Ground state of 17 particles with the Coulomb repulsion 1/r on a ring torus

17 identical classical particles lie on the torus (ρ − 3)² + z² = 1 (ρ is the distance from the z axis). Each of the 136 pairs adds v = 1/r, with r the straight-line distance. Enclose the lowest energy E₀ over all configurations.

Bounds are rounded outwards (lower ones down, upper ones up). Gaps come from the printed bounds.

The tangent in r² at r = 5.83 gives v ≥ 0.25728 − 0.0025233r² (rounded outwards). All points lie in a ball of squared radius 16, so Σ_pairs r² ≤ 4624, and E₀ ≥ 23.32. A regular 17-gon at ρ = 4 has the distances 1.47, 2.89, 4.211, 5.39, 6.384, 7.161, 7.695, 7.966. Unrounded, they give v = 0.6803, 0.3460, 0.2374, 0.1855, 0.1566, 0.1396, 0.1300, 0.1255, so E₀ ≤ 34.02.

The best of 600 numerical descents (point group C2), with its particles grouped by place on the meridian, and with distances and energies from the unrounded positions:
particles | ρ | z | azimuths φ (°) | nearest r | Σv within
8 | 3.58 to 3.81 | 0.59 to 0.82 | 0 45 87 129 172 214 256 295 | 1.84 to 1.96 | 6.170
1 | 4 | 0 | 320 | 1.892 | 0
8 | 3.58 to 3.81 | −0.82 to −0.59 | 24 66 108 151 193 235 280 346 | 1.84 to 1.96 | 6.170
Pairs between rows add 1.894 (1 with 2), 16.412 (1 with 3), 1.894 (2 with 3). The total, verified and rounded up, gives E₀ ≤ 32.540.

Let K(x, x′) = Σ_m K_m(s, s′) cos m(φ − φ′), s being the place on the meridian. If each K_m is a positive semidefinite form in a few functions of s, then Σ_ij K, with i = j included, is a sum of squares. Subtracting it and sharing the one-body terms among the pairs gives E₀ ≥ 136 min [v − 2K(x, x′) + W(x) + W(x′)] with W = −K(x, x)/16. With functions adapted to the trial configuration above, a semidefinite program picks K at sampled positions, and the minimum is then bounded rigorously on small cells that cover all positions. Its dual, the relaxed optimum, is a pair distribution that no configuration need have. The table gives its (uncertified) particle count and mean z in zones cut midway between the rows above, omitting zones with under 0.01 and merging neighbours whose means nearly coincide. Gaps are relative to 17a|v′(a)| = 8.76, with a = 1.94 the median nearest distance.
functions for m = 0, 1, … | relaxed optimum | lower bound | gap | seconds
4 1 1 1 | 0.11 at 0.47, 16.67 at ≈0, 0.22 at −0.38 | 28.95 | 41% | 7.1
4 3 2 1 1 1 | 4.95 at 0.56, 6.79 at 0.01, 5.26 at −0.54 | 31.40 | 13% | 8.1
6 5 3 3 3 2 1 1 | 8.38 at 0.65, 0.22 at 0.01, 8.4 at −0.65 | 32.324 | 2.5% | 7.6
8 7 5 5 5 4 3 3 2 2 1 | 8.49 at 0.71, 0.01 at 0.02, 8.5 at −0.71 | 32.486 | 0.62% | 9.5
10 9 9 7 7 7 7 5 5 4 3 3 2 1 1 | 8.5 at 0.71, 8.5 at −0.71 | 32.488 | 0.59% | 22

A harmonic costs nothing on a thin ring where its own sum vanishes. On the trial's first row of 8, the unrounded angles give Σ_ij cos m(φ − φ′) = 0.3, 0.4, 0.44, 0.56, 1.05, 1.57, 2.63, 25.63, 32.07, 3.62, 2.02, 1.43, 0.48, 0.15 for m = 1 to 14. Of the best kernel's gap of 0.052 (with shares from unrounded values), 25% is the trial's Σ_ij K, led by m = 3 (7%) and m = 2 (5%). Passing from sampled positions to whole cells loses 8%, and the rest is pairs above the minimum.

In all, 32.488 ≤ E₀ ≤ 32.540, a gap of 0.59% against the tangent's 105%.